A Coulomb centre in an anisotropic trap

(a) A particle in three dimensions has H = p₁² + p₂² + (1/4)p₃² − 4/r + 4x² + y²/4, with ħ = 1 and momenta p₁, p₂, p₃ along x, y, z. Enclose its lowest energy E₀.
(b) As in (a), with H = p₁² + p₂² + (4/9)p₃² − 4/r + 4x² + y²/4.

Bounds are rounded outwards (lower ones down, upper ones up). Gaps and percentages come from the rounded numbers as printed.

(a) Split the coefficient of pᵢ² as sᵢ² + tᵢ². Expanding Σ‖(sᵢ∂ᵢ + κxᵢ/r)ψ‖² ≥ 0 gives Σsᵢ²pᵢ² ≥ (κ/r)Σsᵢ(1 − xᵢ²/r²) − κ², and the last sum is at least that of the two smallest sᵢ, so κ can be set to cancel the Coulomb term. The rest of each kinetic term goes to the trap, as t²p² + w²x² ≥ tw.

All of the kinetic energy: s = (1, 1, 1/2) needs κ = 4/(1/2 + 1) = 8/3, so E₀ ≥ −64/9 > −7.12.

One share for all axes: s = (24/25, 24/25, 12/25) leaves t = (7/25, 7/25, 7/50), and needs κ = 4/(12/25 + 24/25) = 25/9, so E₀ ≥ −625/81 + 14/25 + 7/50 = −5683/810 > −7.02.

A share for each axis: s = (24/25, 24/25, 1/2) leaves t = (7/25, 7/25, 0), and needs κ = 4/(1/2 + 24/25) = 200/73, so E₀ ≥ −40000/5329 + 14/25 + 7/50 > −6.81.

A radial state sees the averages over the axes, (3/4)(−∇² + V) with V = 17r²/9 − 16/(3r); call the bracket's lowest level ε. The state ψ = e^(−ar) has ⟨rⁿ⁺¹⟩/⟨rⁿ⟩ = (n + 3)/(2a), and kinetic energy a². So ⟨−∇² + V⟩ = a² + 17/(3a²) − 16a/3, which has a minimum near a = 2.90, and a = 3 gives ε ≤ 9 + 17/27 − 16 = −172/27 < −6.37. Hence, from the unrounded value, E₀ ≤ (3/4)ε ≤ −43/9 < −4.77.

So −6.81 ≤ E₀ ≤ −4.77, a gap of 30% of the kinetic energy (6.86). Numerically (uncertified) E₀ ≈ −5.458. On the same scale the lower bounds −7.12, −7.02 and −6.81 miss it by 24%, 23% and 20%, and the upper by 10%.

(b) All of the kinetic energy: s = (1, 1, 2/3) needs κ = 4/(2/3 + 1) = 12/5, so E₀ ≥ −144/25 = −5.76.

One share for all axes: s = (24/25, 24/25, 16/25) leaves t = (7/25, 7/25, 14/75), and needs κ = 4/(16/25 + 24/25) = 5/2, so E₀ ≥ −25/4 + 14/25 + 7/50 = −111/20 = −5.55.

A share for each axis: s = (24/25, 24/25, 2/3) leaves t = (7/25, 7/25, 0), and needs κ = 4/(2/3 + 24/25) = 150/61, so E₀ ≥ −22500/3721 + 14/25 + 7/50 > −5.35.

A radial state sees the averages over the axes, (22/27)(−∇² + V) with V = 153r²/88 − 54/(11r); call the bracket's lowest level ε. The state ψ = e^(−ar) has ⟨rⁿ⁺¹⟩/⟨rⁿ⟩ = (n + 3)/(2a), and kinetic energy a². So ⟨−∇² + V⟩ = a² + 459/(88a²) − 54a/11, which has a minimum near a = 2.72, and a = 8/3 gives ε ≤ 64/9 + 4131/5632 − 144/11 = −24175/4608 < −5.24. Hence, from the unrounded value, E₀ ≤ (22/27)ε ≤ −265925/62208 < −4.27.

So −5.35 ≤ E₀ ≤ −4.27, a gap of 18% of the kinetic energy (6.09). Numerically (uncertified) E₀ ≈ −4.522. On the same scale the lower bounds −5.76, −5.55 and −5.35 miss it by 20%, 17% and 14%, and the upper by 4.1%.